Ising model on the centred rectangular lattice, with J₁, J₂, J₃, J₄ and J₇

The infinite centred rectangular lattice consists of the integer points (x, y) with x + y even, with metric R² = x² + 2y². Each site has a spin σ = ±1, and H = Σ J σᵢσⱼ, counting each pair once, with couplings labelled by symmetry class.

class | R² | example | pairs per site
1 | 3 | (0,0) to (1,1) | 2
2 | 4 | (0,0) to (2,0) | 1
3 | 8 | (0,0) to (0,2) | 1
4 | 11 | (0,0) to (3,1) | 2
7 | 19 | (0,0) to (1,3) | 2

Bound the ground-state energy per site, E₀, for (J₁, J₂, J₃, J₄, J₇) = (4, 1, −1, −3, −2), (−12, 1, −3, −7, 9), (−3, −1, 1, 1, 1), (−3, 1, −3, 2, 1), (3, 2, −1, −1, 1), (4, −3, 2, −1, −2), (−3, 2, 1, 1, −1) and (6, 5, 2, −1, 1).

With spatial averages C = ⟨σᵢσⱼ⟩, the energy per site is E = 2J₁C₁ + J₂C₂ + J₃C₃ + 2J₄C₄ + 2J₇C₇. An inequality that holds in every state of a small cluster can be averaged over all the cluster's symmetry images. That makes it a linear constraint on these moments in any configuration, periodic or not. Below, a, b, c, … are the values on a cluster's sites, in order, and brackets give the classes of their pairs. Each step adds a constraint that the last optimum violates, and minimizes E again. The steps were picked from a wider search, with the final certificate known.

For (4, 1, −1, −3, −2), E = 8C₁ + C₂ − C₃ − 6C₄ − 4C₇. Term by term, E ≥ −20 at the moments (C₁, C₂, C₃, C₄, C₇) = (−1, −1, 1, 1, 1).
On the triangle a (0,−2), b (0,0), c (1,1) [bc in class 1; ab in 3; ac in 7], ⟨(b+c−a)²⟩ = 3 + 2C₁ − 2C₃ − 2C₇ ≥ 1, as the sum is odd, so L₁ = 1 + C₁ − C₃ − C₇ ≥ 0. It was −2 at the last optimum; now linear programming gives E ≥ −18 at (−1, −1, −1, 1, 1).
On the triangle a (0,0), b (3,1), c (0,2) [ac in 3; ab, bc in 4], (a−b+c)² ≥ 1 gives L₂ = 1 + C₃ − 2C₄ ≥ 0. It was −2; now E ≥ −12 at (−1, −1, 1, 1, −1).
On (0,0), (2,0), (1,1) [ac, bc in 1; ab in 2], (a+b+c)² ≥ 1 gives L₃ = 1 + 2C₁ + C₂ ≥ 0. It was −2; now E ≥ −10 at (−1, 1, 1, 1, −1).
On (−2,0), (0,0), (1,1) [bc in 1; ab in 2; ac in 4], (b+c−a)² ≥ 1 gives L₄ = 1 + C₁ − C₂ − C₄ ≥ 0. It was −2; now E ≥ −46/5 at (−3/5, 1/5, −3/5, 1/5, 1).
On (0,0), (1,1), (0,2) [ab, bc in 1; ac in 3], (a+b+c)² ≥ 1 gives L₅ = 1 + 2C₁ + C₃ ≥ 0. It was −4/5; now E ≥ −9 at (−1/2, 0, 0, 1/2, 1/2).
The certificate is E + 9 = 4L₁ + (11/4)L₂ + (3/2)L₃ + (1/2)L₄ + (1/4)L₅, in which no term is negative. From above, a search of periodic cells suggests σ = −1 only where 3x − y ≡ 0, 2 mod 8 (4-site cell). Per cell 6 of 8, 2 of 4, 2 of 4, 2 of 8 and 2 of 8 pairs are antiparallel, which matches the optimum, so E₀ = −9.
Relative to the ordering energy (a uniformly random configuration’s energy minus this one’s), 9, the gap went 122%, 100%, 33%, 11%, 2.2%, 0, and dropping one constraint reopens it to 56% (L₁), 41% (L₂), 33% (L₃), 11% (L₄) or 2.2% (L₅). For general couplings the multipliers are −2J₇ on L₁, (J₂ + J₃ − J₁ − 3J₄ − 3J₇)/4 on L₂, (J₁ + J₂ − J₃ − J₄ + 3J₇)/2 on L₃, (J₁ − J₂ − J₃ − J₄ + 3J₇)/2 on L₄ and (J₁ − J₂ + 3J₃ + 3J₄ − 5J₇)/4 on L₅. Varying J₃ alone, the proof holds for −4/3 ≤ J₃ ≤ 0. Below −4/3 the structure is beaten by σ = +1 only where x ≡ 0 mod 3 (3-site cell), with moments (−1/3, −1/3, 1, 1, −1/3).

For (−12, 1, −3, −7, 9), E = −24C₁ + C₂ − 3C₃ − 14C₄ + 18C₇. With L₁ to L₅, E ≥ −60 at (1, −1, 1, 1, −1).
On the sites of L₁, (a−b+c)² ≥ 1 gives L₆ = 1 − C₁ − C₃ + C₇ ≥ 0. It was −2; now E ≥ −40 at (1, −1, −1, 0, −1).
On the sites of L₅, (a−b+c)² ≥ 1 gives L₇ = 1 − 2C₁ + C₃ ≥ 0. It was −2; now E ≥ −92/3 at (1/3, −1, −1/3, 1/3, −1).
On (0,0), (2,0), (1,3) [ab in 2; ac, bc in 7], (a+b+c)² ≥ 1 gives L₈ = 1 + C₂ + 2C₇ ≥ 0. It was −2; now E ≥ −86/3 at (1/3, 1, −1/3, 1/3, −1).
The certificate is E + 86/3 = 7L₂ + (44/3)L₆ + (14/3)L₇ + L₈ + (4/3)(1 + C₇). Take σ = −1 only where y ≡ 0, 1, 2 mod 6 (6-site cell). Per cell 4 of 12, 0 of 6, 4 of 6, 4 of 12 and 12 of 12 pairs are antiparallel, which matches the optimum, so E₀ = −86/3.
Relative to the ordering energy, 86/3, the gap went 109%, 40%, 7.0%, 0, and dropping one constraint reopens it to 27% (L₂), 102% (L₆), 33% (L₇) or 7.0% (L₈). As C₁ = 1/3 − (1/3)L₆ − (1/3)L₇ + (1/3)(1 + C₇), any configuration within ε of E₀ has 1/3 − (1/14)ε ≤ C₁ ≤ 1/3 + (1/4)ε.

For (−3, −1, 1, 1, 1), E = −6C₁ − C₂ + C₃ + 2C₄ + 2C₇. With L₁ to L₈, E ≥ −22/3 at (1/3, 1, −1/3, −1, −1).
On the sites of L₄, (a−b+c)² ≥ 1 gives L₉ = 1 − C₁ − C₂ + C₄ ≥ 0. It was −4/3; now E ≥ −26/5 at (3/5, −3/5, 1/5, −1, −1/5).
On the sites of L₃, (a+b−c)² ≥ 1 gives L₁₀ = 1 − 2C₁ + C₂ ≥ 0. It was −4/5; now E ≥ −5 at (1/2, 0, 0, −1/2, −1/2).
The certificate is E + 5 = (1/2)L₆ + (3/2)L₇ + (3/4)L₈ + 2L₉ + (1/4)L₁₀. Take σ = −1 only where x − y ≡ 0, 2 mod 8 (4-site cell). Per cell 2 of 8, 2 of 4, 2 of 4, 6 of 8 and 6 of 8 pairs are antiparallel, which matches the optimum, so E₀ = −5.
Relative to the ordering energy, 5, the gap went 47%, 4.0%, 0, and dropping one constraint reopens it to 20% (L₆), 33% (L₇), 20% (L₈), 47% (L₉) or 4.0% (L₁₀). The simpler choice of σ = +1 everywhere has moments (1, 1, 1, 1, 1), so the certificate's nonzero term is L₈ = 4, and it lies (3/4)·4 = 3 above the lower bound.

For (−3, 1, −3, 2, 1), E = −6C₁ + C₂ − 3C₃ + 4C₄ + 2C₇. With L₁ to L₁₀, E ≥ −26/3 at (1/3, −1/3, 1, −1, 1/3).
The certificate is E + 26/3 = 2L₆ + (2/3)L₉ + (5/3)L₁₀ + (1 − C₃) + (10/3)(1 + C₄). Take σ = −1 only where x ≡ 0, 1, 2 mod 6 (6-site cell). Per cell 4 of 12, 4 of 6, 0 of 6, 12 of 12 and 4 of 12 pairs are antiparallel, which matches the optimum, so E₀ = −26/3.
Relative to the ordering energy, 26/3, dropping one constraint reopens the gap to 15% (L₆), 15% (L₉) or 38% (L₁₀). For general couplings the multipliers are 2J₇ on L₆, (−2J₁ − 2J₂ − 2J₇)/3 on L₉, (J₂ − 2J₁ − 2J₇)/3 on L₁₀, −J₃ − 2J₇ on (1 − C₃) and (2J₁ + 2J₂ + 6J₄ + 2J₇)/3 on (1 + C₄). Varying J₃ alone, the proof holds for J₃ ≤ −2.

For (3, 2, −1, −1, 1), E = 6C₁ + 2C₂ − C₃ − 2C₄ + 2C₇. With L₁ to L₁₀, E ≥ −19/3 at (−1/3, −1/3, 1, 1, −1/3).
The certificate is E + 19/3 = (7/3)L₃ + (4/3)L₄ + L₈ + (1 − C₃) + (2/3)(1 − C₄). Take σ = +1 only where x ≡ 0 mod 3 (3-site cell). Per cell 4 of 6, 2 of 3, 0 of 3, 0 of 6 and 4 of 6 pairs are antiparallel, which matches the optimum, so E₀ = −19/3.
Relative to the ordering energy, 19/3, dropping one constraint reopens the gap to 26% (L₃), 42% (L₄) or 6.0% (L₈). As C₂ = −1/3 + (1/3)L₃ − (2/3)L₄ + (2/3)(1 − C₄), any configuration within ε of E₀ has −1/3 − (1/2)ε ≤ C₂ ≤ −1/3 + ε.

For (4, −3, 2, −1, −2), E = 8C₁ − 3C₂ + 2C₃ − 2C₄ − 4C₇. With L₁ to L₁₀, E ≥ −29/3 at (−1/3, 1, −1/3, −1/3, 1).
The certificate is E + 29/3 = (2/3)L₁ + 2L₄ + (8/3)L₅ + (1 − C₂) + (10/3)(1 − C₇). Take σ = −1 only where y ≡ 0 mod 3 (3-site cell). Per cell 4 of 6, 0 of 3, 2 of 3, 4 of 6 and 0 of 6 pairs are antiparallel, which matches the optimum, so E₀ = −29/3.
Relative to the ordering energy, 29/3, dropping one constraint reopens the gap to 14% (L₁), 14% (L₄) or 55% (L₅). The simpler choice of σ = −1 only where x ≡ 0 mod 2 (2-site cell) has moments (−1, 1, 1, −1, −1), so the certificate's nonzero term is 1 − C₇ = 2, and it lies (10/3)·2 = 20/3 above the lower bound.

For (−3, 2, 1, 1, −1), E = −6C₁ + 2C₂ + C₃ + 2C₄ − 2C₇. With L₁ to L₁₀, E ≥ −7 at (1/3, −1/3, −1/3, −1, 1).
On the sites of L₂, (a+b+c)² ≥ 1 gives L₁₁ = 1 + C₃ + 2C₄ ≥ 0. It was −4/3; now E ≥ −6 at (1/2, 0, 0, −1/2, 1).
On the sites of L₈, (a+b−c)² ≥ 1 gives L₁₂ = 1 + C₂ − 2C₇ ≥ 0. It was −1; now E ≥ −5 at (1/2, 0, 0, −1/2, 1/2).
On a (1,−1), b (0,0), c (2,0), d (1,1), e (3,1), f (0,2) [ab, ac, bd, cd, ce, df in 1; bc, de in 2; ad, bf in 3; be, ef in 4; ae, cf in a further class 5, with R² = 12; af in 7], ⟨(2b+c+e+f−a−d)²⟩ = 9 − 12C₁ + 2C₂ + 6C₃ + 6C₄ − 2C₇ ≥ 1, so L₁₃ = 4 − 6C₁ + C₂ + 3C₃ + 3C₄ − C₇ ≥ 0. It was −1; now E ≥ −33/7 at (3/7, −1/7, 3/7, −5/7, 3/7).
On a (0,−2), b (−1,−1), c (1,−1), d (0,0), e (2,0), f (−1,1), g (3,1), k (0,2), l (2,2), add these lines, whose means follow the arrows:
  −(ab + ac + bd + df + eg + fk + gl) → −7C₁
  bc − (de + kl) → −C₂
  2bf + dk + el → 4C₃
  be + dg + ef + fl + gk → 5C₄
  −(af + bk) → −2C₇
  cf + cg − (dl + ek) → 0, in class 5
  bl − ag → 0, in a further class 9, with R² = 27
Over 2⁹ states the least sum is −5, so L₁₄ = 5 − 7C₁ − C₂ + 4C₃ + 5C₄ − 2C₇ ≥ 0. It was −4/7; now E ≥ −23/5 at (2/5, −1/5, 3/5, −4/5, 2/5).
The certificate is E + 23/5 = (3/5)L₉ + 2L₁₀ + (1/5)L₁₁ + (4/5)L₁₂ + (1/5)L₁₄. Take σ = −1 only where 3x − y ≡ 0, 2, 4, 6, 8 mod 20 (10-site cell). Per cell 6 of 20, 6 of 10, 2 of 10, 18 of 20 and 6 of 20 pairs are antiparallel, which matches the optimum, so E₀ = −23/5.
Relative to the ordering energy, 23/5, the gap went 52%, 30%, 8.7%, 2.5%, 0, and dropping one constraint reopens it to 4.7% (L₉), 23% (L₁₀), 1.4% (L₁₁), 17% (L₁₂) or 2.5% (L₁₄). For general couplings the multipliers are (11J₄ − 3J₁ − 3J₂ − 11J₃ − 3J₇)/10 on L₉, (J₂ + J₄ + J₇ − J₁ − J₃)/2 on L₁₀, (2J₁ + 2J₂ − J₃ + 6J₄ + 2J₇)/5 on L₁₁, (J₁ + J₂ − 3J₃ + 3J₄ − 9J₇)/10 on L₁₂ and (3J₃ − J₁ − J₂ − 3J₄ − J₇)/10 on L₁₄. Varying J₄ alone, the proof holds for 5/6 ≤ J₄ ≤ 5/3. Above 5/3 the structure is beaten by σ = −1 only where x ≡ 0, 1, 2 mod 6 (6-site cell), with moments (1/3, −1/3, 1, −1, 1/3).

For (6, 5, 2, −1, 1), E = 12C₁ + 5C₂ + 2C₃ − 2C₄ + 2C₇. With L₁ to L₁₄, E ≥ −8 at (−1/2, 0, 0, 1/2, −1/2).
On a (0,0), b (2,0), c (1,1), d (3,1), e (0,2), f (1,3) [ac, bc, bd, ce, ef in 1; ab, cd in 2; ae, cf in 3; ad, de in 4; be, df in 5; af, bf in 7], ⟨(2a+b+c−d+e+f)²⟩ = 9 + 8C₁ + 2C₂ + 6C₃ − 6C₄ + 6C₇ ≥ 1, so L₁₅ = 4 + 4C₁ + C₂ + 3C₃ − 3C₄ + 3C₇ ≥ 0. It was −1; now E ≥ −37/5 at (−3/5, 1/5, 1/5, 1/5, −3/5).
On the sites of L₁₅, ⟨(a+b+2c−d+e+f)²⟩ = 9 + 12C₁ − 2C₂ + 6C₃ − 4C₄ + 4C₇ ≥ 1, so L₁₆ = 4 + 6C₁ − C₂ + 3C₃ − 2C₄ + 2C₇ ≥ 0. It was −4/5; now E ≥ −22/3 at (−1/2, 0, 1/3, 1/2, −1/2).
On a (−1,−1), b (1,−1), c (3,−1), d (−2,0), e (0,0), f (2,0), g (4,0), k (−1,1), l (1,1), m (3,1), o (0,2), p (2,2), add:
  3(dk + ek + fm + gm) + 2(ad + ae + be + bf + cf + cg + el + fl + ko + lo + lp + mp) → 36C₁
  3(ab + bc) + de + fg − ef → 7C₂
  4(ak + bl + cm) + 2(eo + fp) → 16C₃
  −2(bd + bg + dl + em + fk + gl + kp + mo) → −16C₄
  3(bo + bp) + 2(ao + cp) → 10C₇
  al + cl − (ep + fo) → 0, in class 5
  4ac − 2(df + eg) → 0, in a further class 6, with R² = 16
  2(am + ck) − 2(dp + go) → 0, in a further class 8, with R² = 24
Over 2¹² states the least sum is −23, so L₁₇ = 23 + 36C₁ + 7C₂ + 16C₃ − 16C₄ + 10C₇ ≥ 0. It was −8/3; now E ≥ −7 at (−4/7, 1/7, 3/7, 2/7, −4/7).
The certificate is E + 7 = (15/4)L₃ + (3/8)L₈ + (1/8)L₁₇. Take σ = −1 only where x − y ≡ 0 mod 4 (2-site cell). Per cell 2 of 4, 2 of 2, 2 of 2, 2 of 4 and 2 of 4 pairs are antiparallel, and the moments are (0, −1, −1, 0, 0), so E₀ = −7.
Relative to the ordering energy, 7, the gap went 14%, 5.7%, 4.8%, 0, and dropping one constraint reopens it to 71% (L₃), 5.0% (L₈) or 4.8% (L₁₇). The simpler choice of σ = +1 everywhere has moments (1, 1, 1, 1, 1), so the certificate's nonzero terms are L₃ = 4, L₈ = 4 and L₁₇ = 76, and it lies (15/4)·4 + (3/8)·4 + (1/8)·76 = 26 above the lower bound.

The searches whose results were kept took 1 s.